Bazley's projection for a perturbed oscillator in two dimensions

(a) A particle in two dimensions has H = −∇² + V with V = V₀ + P, V₀ = r²/4 and P = 4/(r² + 2) (ħ²/2m = 1). E₀ is its lowest energy with angular momentum ℓ = 1. Bound E₀ from below using only matrix elements of 1/P.
(b) As in (a), with P = 4/(r² + 4).

Bounds are rounded outwards (lower ones down, upper ones up). Gaps and percentages come from the rounded numbers as printed.

(a) Writing ψ = re^(iθ)f(r) makes f a radial function in 4 dimensions, with ∇²f = f″ + 3f′/r and weight r³.

With V₀ alone the levels are eₙ = (1/2)(4n + 4), so E₀ ≥ 2. As P > 0, Cauchy–Schwarz gives P ≥ Σ|φᵢ⟩(M⁻¹)ᵢⱼ⟨φⱼ| over the first few eigenfunctions, with Mᵢⱼ = (φᵢ, φⱼ/P). This leaves all other levels unmoved. Here 1/P = r²/4 + 1/2. In units of ‖φ₀‖², integrals are averages over e^(−r²/2), with ⟨rⁿ⁺²⟩/⟨rⁿ⟩ = n + 4.

Start with φ₀ = e^(−r²/4):
  M₀₀ = ⟨1/2 + r²/4⟩ = 1/2 + 1 = 3/2
The lowest level moves to 2 + 2/3 = 8/3, which is under e₁ = 4 and so bounds E₀.

Add φ₁ = (1 − r²/4)e^(−r²/4), of energy 4 and squared norm 1/2:
  M₀₁ = ⟨1/2 + r²/8 − r⁴/16⟩ = 1/2 + 1/2 − 3/2 = −1/2
  M₁₁ = ⟨1/2 − 3r⁴/32 + r⁶/64⟩ = 1/2 − 9/4 + 3 = 5/4
On this span the operator is diag(e) + M⁻¹diag(‖φ‖²) = [[36/13, 2/13], [4/13, 58/13]]. Its characteristic equation 13E² − 94E + 160 = 0 has no root below 2.741, which is under e₂ = 6 and so bounds E₀.

Add φ₂ = (1 − r²/2 + r⁴/24)e^(−r²/4), of energy 6 and squared norm 1/3:
  M₀₂ = ⟨1/2 − 5r⁴/48 + r⁶/96⟩ = 1/2 − 5/2 + 2 = 0
  M₁₂ = ⟨1/2 − r²/8 − 5r⁴/48 + 7r⁶/192 − r⁸/384⟩ = 1/2 − 1/2 − 5/2 + 7 − 5 = −1/2
  M₂₂ = ⟨1/2 − r²/4 − r⁴/12 + r⁶/16 − 11r⁸/1152 + r¹⁰/2304⟩ = 1/2 − 1 − 2 + 12 − 55/3 + 10 = 7/6
On this span the operator is diag(e) + M⁻¹diag(‖φ‖²) = [[204/73, 14/73, 4/73], [28/73, 334/73, 12/73], [12/73, 18/73, 464/73]]. Its characteristic equation 73E³ − 1002E² + 4344E − 5888 = 0 has no root below 2.7529, which is under e₃ = 8 and so bounds E₀.

Upper bound. Take f = (2 + r²)φ with φ = e^(−r²/3), where the prefactor cancels the denominator of P. Averaging over the normalized φ², ⟨rⁿ⁺²⟩/⟨rⁿ⟩ = 3(n + 4)/4, so ⟨r²⟩ = 3, ⟨r⁴⟩ = 27/2 and ⟨r⁶⟩ = 81. Then
  norm = ⟨r⁴ + 4r² + 4⟩ = 27/2 + 12 + 4 = 59/2
  kinetic = ⟨4r⁶/9 − 8r⁴/9 + 4r²/9⟩ = 36 − 12 + 4/3 = 76/3
  potential = ⟨r⁶/4 + r⁴ + 5r² + 8⟩ = 81/4 + 27/2 + 15 + 8 = 227/4
and E₀ ≤ (76/3 + 227/4)/(59/2) = 985/354 < 2.7825.

So 2.7529 ≤ E₀ ≤ 2.7825, a gap of 3.9% of the shift that P causes (0.757). Numerically (uncertified) E₀ ≈ 2.75699. On the same scale the lower bounds 2.0000, 2.6666, 2.7410 and 2.7529 miss it by 100%, 12%, 2.1% and 0.54%, and the upper by 3.4%.

(b) With V₀ alone the levels are eₙ = (1/2)(4n + 4), so E₀ ≥ 2. Here 1/P = r²/4 + 1.

Start with φ₀ = e^(−r²/4):
  M₀₀ = ⟨1 + r²/4⟩ = 1 + 1 = 2
The lowest level moves to 2 + 1/2 = 5/2, which is under e₁ = 4 and so bounds E₀.

Add φ₁ = (1 − r²/4)e^(−r²/4), of energy 4 and squared norm 1/2:
  M₀₁ = ⟨1 − r⁴/16⟩ = 1 − 3/2 = −1/2
  M₁₁ = ⟨1 − r²/4 − r⁴/16 + r⁶/64⟩ = 1 − 1 − 3/2 + 3 = 3/2
On this span the operator is diag(e) + M⁻¹diag(‖φ‖²) = [[28/11, 1/11], [2/11, 48/11]]. Its characteristic equation 11E² − 76E + 122 = 0 has no root below 2.5364, which is under e₂ = 6 and so bounds E₀.

Add φ₂ = (1 − r²/2 + r⁴/24)e^(−r²/4), of energy 6 and squared norm 1/3:
  M₀₂ = ⟨1 − r²/4 − r⁴/12 + r⁶/96⟩ = 1 − 1 − 2 + 2 = 0
  M₁₂ = ⟨1 − r²/2 − r⁴/48 + r⁶/32 − r⁸/384⟩ = 1 − 2 − 1/2 + 6 − 5 = −1/2
  M₂₂ = ⟨1 − 3r²/4 + r⁴/12 + r⁶/24 − 5r⁸/576 + r¹⁰/2304⟩ = 1 − 3 + 2 + 8 − 50/3 + 10 = 4/3
On this span the operator is diag(e) + M⁻¹diag(‖φ‖²) = [[97/38, 2/19, 1/38], [4/19, 84/19, 2/19], [3/38, 3/19, 239/38]]. Its characteristic equation 19E³ − 252E² + 1047E − 1345 = 0 has no root below 2.54051, which is under e₃ = 8 and so bounds E₀.

Upper bound. Take f = (4 + r²)φ with φ = e^(−r²/3), where the prefactor cancels the denominator of P. Averaging over the normalized φ², ⟨rⁿ⁺²⟩/⟨rⁿ⟩ = 3(n + 4)/4, so ⟨r²⟩ = 3, ⟨r⁴⟩ = 27/2 and ⟨r⁶⟩ = 81. Then
  norm = ⟨r⁴ + 8r² + 16⟩ = 27/2 + 24 + 16 = 107/2
  kinetic = ⟨4r⁶/9 + 8r⁴/9 + 4r²/9⟩ = 36 + 12 + 4/3 = 148/3
  potential = ⟨r⁶/4 + 2r⁴ + 8r² + 16⟩ = 81/4 + 27 + 24 + 16 = 349/4
and E₀ ≤ (148/3 + 349/4)/(107/2) = 1639/642 < 2.55296.

So 2.54051 ≤ E₀ ≤ 2.55296, a gap of 2.3% of the shift that P causes (0.541). Numerically (uncertified) E₀ ≈ 2.541466. On the same scale the lower bounds 2.00000, 2.50000, 2.53640 and 2.54051 miss it by 100%, 7.7%, 0.94% and 0.18%, and the upper by 2.1%.